Li₃Be¹²⁺ as an even chain: a lower bound from the local energy of a combination of Slater functions

An electron moves around these fixed nuclei, with positions (x, y, z) in bohr:
  1: charge 4 at (0, 0, −1.12)
  2: charge 3 at (0, 0, −0.12)
  3: charge 3 at (0, 0, 0.88)
  4: charge 3 at (0, 0, 1.88)
E is the ground-state energy. In atomic units, without the constant repulsion between the nuclei, H = −∇²/2 + V, where V is the sum over the nuclei of −(charge)/(distance from the nucleus). Write Δ for ∇².
A variational calculation with many Gaussians gives E ≈ −13.99 (computed). The task is to prove a lower bound without a basis set.

Terms that are alike share a coefficient, and are written as sums:
  Σ is over all the nuclei
  Σ_A is over nucleus 1
  Σ_B is over nucleus 2
  Σ_D is over nucleus 4
  Σ_K is over the pair (1, 2), 1.0 apart
  Σ_L is over the pair (2, 3), 1.0 apart
  Σ_M is over the pair (3, 4), 1.0 apart
Inside a sum, a is the electron's distance from the first nucleus and b from the second. So |∇a| = 1 and Δa = 2/a, and c = ∇a·∇b is the cosine of the angle between the directions to the two nuclei. Also r² = x² + y² + z².

For a positive function P, which may have cusps but no kink across a surface, the local energy of φ = P is
  W = Hφ/φ = V − ΔP/(2P).
For any state ψ, integration by parts gives ⟨ψ|H − W|ψ⟩ = ∫|∇ψ − ψ∇φ/φ|²/2 ≥ 0, so E ≥ inf W (Barta's inequality). If P is a linear combination of fixed functions, W ≥ a given bound is one linear constraint on the coefficients for each point, so the best bound comes from linear programs, and needs no integrals. Only a few constraints are active. Adding a multiple of f to P changes W at the rate ((V − W)f − Δf/2)/P. The sum of these rates, weighted by the active constraints' Lagrange multipliers, is the rate at which the best bound starts to change, so it gives the coefficient's sign. The exception is an f that outgrows P far away, as a negative coefficient would then make P negative. Limits are for ε → 0⁺. Where W diverges, the constraint is that its leading coefficient is not negative, and the rates are those of that coefficient. The rates use the printed coefficients. Multipliers and optimized values are only computed. The multipliers add up to 1, apart from those where W diverges, and negligible ones are left out. “Proved” means that P > 0 and W ≥ the bound were verified for all configurations by interval arithmetic on boxes, with 1/r as a coordinate far away, and with each pole bounded through its coefficient. Proved bounds are rounded down, and the gaps and their percentages come from the bounds and E as printed.

Far away, W tends to −k²/2 if P falls off as exp(−kr), so the bound can only approach E if k ≤ √(−2E) ≈ 5.29. Start with equal orbitals on all the nuclei, P = Σ(exp(−4.6a)). At a nucleus, W has a pole with coefficient 4.6/P minus the charge. For one nucleus of each kind:
  nucleus 1: P ≈ 1.010, coefficient 0.554
  nucleus 2: P ≈ 1.020, coefficient 1.510
  nucleus 3: P ≈ 1.020, coefficient 1.510
  nucleus 4: P ≈ 1.010, coefficient 1.554
No pole is negative, and E ≥ −18.7 is proved, which leaves a gap of 4.7 to the computed E. W is lowest at (0, 0, −0.64), 0.48 from nucleus 1, which is constraint (1).

Each new term comes from a scan of simple ones, with exponents and constants sized from the variational calculation. Every candidate in turn is added, with all the coefficients roughly optimized, and is set aside if that fails or makes them very large. One of the rest is picked by how close its bound comes to the computed E, with a penalty for a long formula. The other candidates shown are sampled afterwards, favouring those that gain, but leaving out any that beat it or nearly tie. Pairs of the candidates shown are tried too, though some may be skipped. A pair is kept only if it looks clearly better than those tried that include the term picked and have no tiny coefficient. The search also tries dropping a term that it added earlier. These tries are reported only when they are adopted.

Round 1. About 120 candidates are tried for a term βf, including these:
  f = Σ_K((a + b)² exp(−2.3a − 2.3b)), Δf = Σ_K((4(a + b)/a − 4.6(a + b)²/a + 4(a + b)/b − 4.6(a + b)²/b + 4(1 + c) − 18.4(1 + c)(a + b) + 10.58(1 + c)(a + b)²) exp(−2.3a − 2.3b)). It outgrows P far away, so β ≥ 0.
  f = Σ_M(exp(−2.3a − 2.3b)/(a + b)), Δf = Σ_M((−4.6/(a(a + b)) − 4.6/(b(a + b)) + 10.58(1 + c)/(a + b) − 2/(a(a + b)²) − 2/(b(a + b)²) + 9.2(1 + c)/(a + b)² + 4(1 + c)/(a + b)³) exp(−2.3a − 2.3b)).
  f = Σ_K((a − b)² exp(−2.3a − 2.3b)), Δf = Σ_K((4(a − b)/a − 4.6(a − b)²/a − 4(a − b)/b − 4.6(a − b)²/b + 4(1 − c) + 10.58(1 + c)(a − b)²) exp(−2.3a − 2.3b)).
  f = Σ_K(exp(−4.6a)/(0.3 + b)), Δf = Σ_K((−9.2/(a(0.3 + b)) + 21.16/(0.3 + b) − 2/(b(0.3 + b)²) + 9.2c/(0.3 + b)² + 2/(0.3 + b)³) exp(−4.6a)).
  f = Σ_K(ab exp(−3a − 3b)), Δf = Σ_K((2a/b + 2b/a − 6a(2 + c) − 6b(2 + c) + 2c + 18ab(1 + c)) exp(−3a − 3b)).
  f = z² exp(−4.6√(0.5 + r²))/(0.5 + r²), Δf = (2/(0.5 + r²) − 32.2z²/((0.5 + r²)√(0.5 + r²)) − 14z²/(0.5 + r²)² + 21.16r²z²/(0.5 + r²)² + 23r²z²/((0.5 + r²)²√(0.5 + r²)) + 8r²z²/(0.5 + r²)³) exp(−4.6√(0.5 + r²)).
  f = Σ_B(a² exp(−4.6a)), Δf = Σ_B((6 − 27.6a + 21.16a²) exp(−4.6a)). It outgrows P far away, so β ≥ 0.
With all the coefficients optimized again:
  f | rate at (1) | best β | bound
  Σ_K((a + b)² exp(−2.3a − 2.3b)) | 1.3 | 1.4 | −17.7
  Σ_M(exp(−2.3a − 2.3b)/(a + b)) | −0.0010 | no gain (meaning under about 1% of what is left to gain)
  Σ_K((a − b)² exp(−2.3a − 2.3b)) | −2.0 | −3.2 | −18.1
  Σ_K(exp(−4.6a)/(0.3 + b)) | 4.5 | 0.13 | −18.1
  Σ_K(ab exp(−3a − 3b)) | 0.57 | 11 | −18.0
  z² exp(−4.6√(0.5 + r²))/(0.5 + r²) | 0.31 | 5.7 | −17.3
  Σ_B(a² exp(−4.6a)) | 0.76 | 4.5 | −17.1
Keep Σ_B(a² exp(−4.6a)), so that P = Σ(exp(−4.6a)) + β Σ_B(a² exp(−4.6a)).
With β = 5, E ≥ −17.1 is proved, which leaves a gap of 3.1.
At the optimum, the active constraints are:
  (1) (0, 0, 1.36), 0.48 from nucleus 3: multiplier 0.62
  (2) (0, 0, −0.8), 0.32 from nucleus 1: multiplier 0.38
One more step was tried here, but is left out, as it gained little or was not proved.

Round 2. So far k = 4.6. Try other values in P = Σ(exp(−ka)) + β Σ_B(a² exp(−ka)), optimizing the coefficients for each:
  k = 3.8: no bound
  k = 4.2: −16.8
  k = 4.6: −17.1
  k = 4.9: −17.9
  k = 5.2: −18.8
Keep k = 4.2, so that P = Σ(exp(−4.2a)) + β Σ_B(a² exp(−4.2a)).
With β = 2, E ≥ −16.9 is proved, which leaves a gap of 2.9.
At the optimum, the active constraints are:
  (1) (0, 0, −0.75), 0.37 from nucleus 1: multiplier 1
  (2) (ε, 0, −1.12), on nucleus 1: the coefficient of 1/ε in W, multiplier 2.6

Round 3. About 120 candidates are tried for a term γf, including these:
  f = Σ_K(b exp(−4.2a)), Δf = Σ_K((2/b − 8.4b/a + 17.64b − 8.4c) exp(−4.2a)).
  f = Σ_K(exp(−7.5a − 7.5b)), Δf = Σ_K((−15/a − 15/b + 112.5(1 + c)) exp(−7.5a − 7.5b)).
  f = Σ_K(exp(−4.2b)/(0.3 + a)), Δf = Σ_K((−8.4/(b(0.3 + a)) + 17.64/(0.3 + a) − 2/(a(0.3 + a)²) + 8.4c/(0.3 + a)² + 2/(0.3 + a)³) exp(−4.2b)).
  f = r² exp(−4.2√(0.1 + r²)), Δf = (6 + 17.64r⁴/(0.1 + r²) + 4.2r⁴/((0.1 + r²)√(0.1 + r²)) − 29.4r²/√(0.1 + r²)) exp(−4.2√(0.1 + r²)).
  f = Σ_A(exp(−15a)), Δf = Σ_A((225 − 30/a) exp(−15a)).
With all the coefficients optimized again:
  f | rates at (1), (2) | weighted sum | best γ | bound
  Σ_K(b exp(−4.2a)) | −3.3, 0.17 | −2.9 | −0.19 | −16.32
  Σ_K(exp(−7.5a − 7.5b)) | 0.050, 0.0018 | 0.055 | 15 | −16.13
  Σ_K(exp(−4.2b)/(0.3 + a)) | 1.3, −0.033 | 1.2 | 0.42 | −16.44
  r² exp(−4.2√(0.1 + r²)) | 0.073, −0.036 | −0.021 | −2.3 | −16.74
  Σ_A(exp(−15a)) | −0.84, 11 | 28 | 0.0030 | −16.76
Keep Σ_K(exp(−7.5a − 7.5b)), so that P = Σ(exp(−4.2a)) + β Σ_B(a² exp(−4.2a)) + γ Σ_K(exp(−7.5a − 7.5b)).
With γ = 20 and β = 2.2, E ≥ −16.2 is proved, which leaves a gap of 2.2.
At the optimum, the active constraints are:
  (1) (0, 0, 1.36), 0.48 from nucleus 3: multiplier 0.95
  (2) (0, 0, 0.39), 0.49 from nucleus 3: multiplier 0.05

Round 4. About 120 candidates are tried for a term δf, including these:
  f = Σ_A(exp(−4.2a)/(1 + a)), Δf = Σ_A((−8.4/(a(1 + a)) + 17.64/(1 + a) − 2/(a(1 + a)²) + 8.4/(1 + a)² + 2/(1 + a)³) exp(−4.2a)).
  f = Σ_M(exp(−4.2a)/(0.3 + b)), Δf = Σ_M((−8.4/(a(0.3 + b)) + 17.64/(0.3 + b) − 2/(b(0.3 + b)²) + 8.4c/(0.3 + b)² + 2/(0.3 + b)³) exp(−4.2a)).
  f = Σ_L(exp(−2.1a − 2.1b)), Δf = Σ_L((−4.2/a − 4.2/b + 8.82(1 + c)) exp(−2.1a − 2.1b)).
  f = Σ_M((a − b)² exp(−2.1a − 2.1b)), Δf = Σ_M((4(a − b)/a − 4.2(a − b)²/a − 4(a − b)/b − 4.2(a − b)²/b + 4(1 − c) + 8.82(1 + c)(a − b)²) exp(−2.1a − 2.1b)).
  f = Σ_M(exp(−2.1a − 2.1b)), Δf = Σ_M((−4.2/a − 4.2/b + 8.82(1 + c)) exp(−2.1a − 2.1b)).
With all the coefficients optimized again:
  f | rates at (1), (2) | weighted sum | best δ | bound
  Σ_A(exp(−4.2a)/(1 + a)) | −0.00026, −0.018 | −0.0011 | no gain
  Σ_M(exp(−4.2a)/(0.3 + b)) | 4.0, −0.69 | 3.8 | 0.029 | −16.02
  Σ_L(exp(−2.1a − 2.1b)) | −0.162, 3.05 | −0.0014 | no gain
  Σ_M((a − b)² exp(−2.1a − 2.1b)) | −1.9, −0.046 | −1.8 | −2.7 | −15.89
  Σ_M(exp(−2.1a − 2.1b)) | 4.2, −0.18 | 4.0 | 0.031 | −16.01
Keep Σ_M((a − b)² exp(−2.1a − 2.1b)), so that P = Σ(exp(−4.2a)) + β Σ_B(a² exp(−4.2a)) + γ Σ_K(exp(−7.5a − 7.5b)) + δ Σ_M((a − b)² exp(−2.1a − 2.1b)).
With δ = −3, γ = 30 and β = 2.9, E ≥ −15.92 is proved, which leaves a gap of 1.9.
At the optimum, the active constraints are:
  (1) (0, 0, 0.49), 0.39 from nucleus 3: multiplier 0.68
  (2) (0, 0, 0.12), 0.24 from nucleus 2: multiplier 0.25
  (3) (0.18, 0, −0.85), 0.32 from nucleus 1: multiplier 0.07

Round 5. About 120 candidates are tried for a term ηf, including these:
  f = Σ_L((a − b)² exp(−2.1a − 2.1b)), Δf = Σ_L((4(a − b)/a − 4.2(a − b)²/a − 4(a − b)/b − 4.2(a − b)²/b + 4(1 − c) + 8.82(1 + c)(a − b)²) exp(−2.1a − 2.1b)).
  f = Σ_K((a + b)² exp(−2.1a − 2.1b)), Δf = Σ_K((4(a + b)/a − 4.2(a + b)²/a + 4(a + b)/b − 4.2(a + b)²/b + 4(1 + c) − 16.8(1 + c)(a + b) + 8.82(1 + c)(a + b)²) exp(−2.1a − 2.1b)).
  f = z² exp(−6√(0.5 + r²)), Δf = (2 + 36r²z²/(0.5 + r²) + 6r²z²/((0.5 + r²)√(0.5 + r²)) − 42z²/√(0.5 + r²)) exp(−6√(0.5 + r²)).
  f = Σ_L(exp(−7.5a − 7.5b)), Δf = Σ_L((−15/a − 15/b + 112.5(1 + c)) exp(−7.5a − 7.5b)).
  f = Σ_M(b² exp(−4.2a)), Δf = Σ_M((6 − 8.4b²/a + 17.64b² − 16.8bc) exp(−4.2a)).
With all the coefficients optimized again:
  f | rates at (1), (2), (3) | weighted sum | best η | bound
  Σ_L((a − b)² exp(−2.1a − 2.1b)) | −1.4, 0.16, −0.090 | −0.92 | −1.0 | −15.75
  Σ_K((a + b)² exp(−2.1a − 2.1b)) | −0.12, −0.22, −0.53 | −0.17 | no gain
  z² exp(−6√(0.5 + r²)) | 0.057, −0.020, 0.0038 | 0.034 | 37 | −15.63
  Σ_L(exp(−7.5a − 7.5b)) | 0.058, 0.043, −0.0000021 | 0.050 | 3.3 | −15.79
  Σ_M(b² exp(−4.2a)) | 6.6, −1.4, −0.093 | 4.1 | 0.024 | −15.80
Keep z² exp(−6√(0.5 + r²)), so that P = Σ(exp(−4.2a)) + β Σ_B(a² exp(−4.2a)) + γ Σ_K(exp(−7.5a − 7.5b)) + δ Σ_M((a − b)² exp(−2.1a − 2.1b)) + ηz² exp(−6√(0.5 + r²)).
With η = 36, δ = −3, γ = 30 and β = 0.9, E ≥ −15.66 is proved, which leaves a gap of 1.7.

Round 6. About 110 candidates are tried for a term ζf, including these:
  f = Σ_D(exp(−4.2a)), Δf = Σ_D((17.64 − 8.4/a) exp(−4.2a)).
  f = Σ_A(exp(−4.2a)/(0.3 + a)), Δf = Σ_A((−8.4/(a(0.3 + a)) + 17.64/(0.3 + a) − 2/(a(0.3 + a)²) + 8.4/(0.3 + a)² + 2/(0.3 + a)³) exp(−4.2a)).
  f = Σ_K(exp(−2.1a − 2.1b)), Δf = Σ_K((−4.2/a − 4.2/b + 8.82(1 + c)) exp(−2.1a − 2.1b)).
  f = Σ_D(a³ exp(−4.2a)), Δf = Σ_D((12a − 33.6a² + 17.64a³) exp(−4.2a)). It outgrows P far away, so ζ ≥ 0.
  f = Σ_L((a − b) exp(−4.2a)), Δf = Σ_L((2/a − 2/b − 16.8 + 8.4b/a + 17.64a − 17.64b + 8.4c) exp(−4.2a)).
  f = Σ_D(a exp(−4.2a)), Δf = Σ_D((2/a − 16.8 + 17.64a) exp(−4.2a)).
With all the coefficients optimized again:
  f | best ζ | bound
  Σ_D(exp(−4.2a)) | no gain
  Σ_A(exp(−4.2a)/(0.3 + a)) | −0.0098 | −15.60
  Σ_K(exp(−2.1a − 2.1b)) | 0.20 | −15.45
  Σ_D(a³ exp(−4.2a)) | no gain
  Σ_L((a − b) exp(−4.2a)) | 0.42 | −15.35
  Σ_D(a exp(−4.2a)) | no gain
Keep Σ_L((a − b) exp(−4.2a)), so that P = Σ(exp(−4.2a)) + β Σ_B(a² exp(−4.2a)) + γ Σ_K(exp(−7.5a − 7.5b)) + δ Σ_M((a − b)² exp(−2.1a − 2.1b)) + ηz² exp(−6√(0.5 + r²)) + ζ Σ_L((a − b) exp(−4.2a)).
With ζ = 0.4, η = 40, δ = −3, γ = 30 and β = 0.5, E ≥ −15.39 is proved, which leaves a gap of 1.4.

In all, P = Σ(exp(−4.2a)) + 0.5 Σ_B(a² exp(−4.2a)) + 30 Σ_K(exp(−7.5a − 7.5b)) − 3 Σ_M((a − b)² exp(−2.1a − 2.1b)) + 40z² exp(−6√(0.5 + r²)) + 0.4 Σ_L((a − b) exp(−4.2a))
gives E ≥ −15.39. The gap is 10% of the binding energy, −E.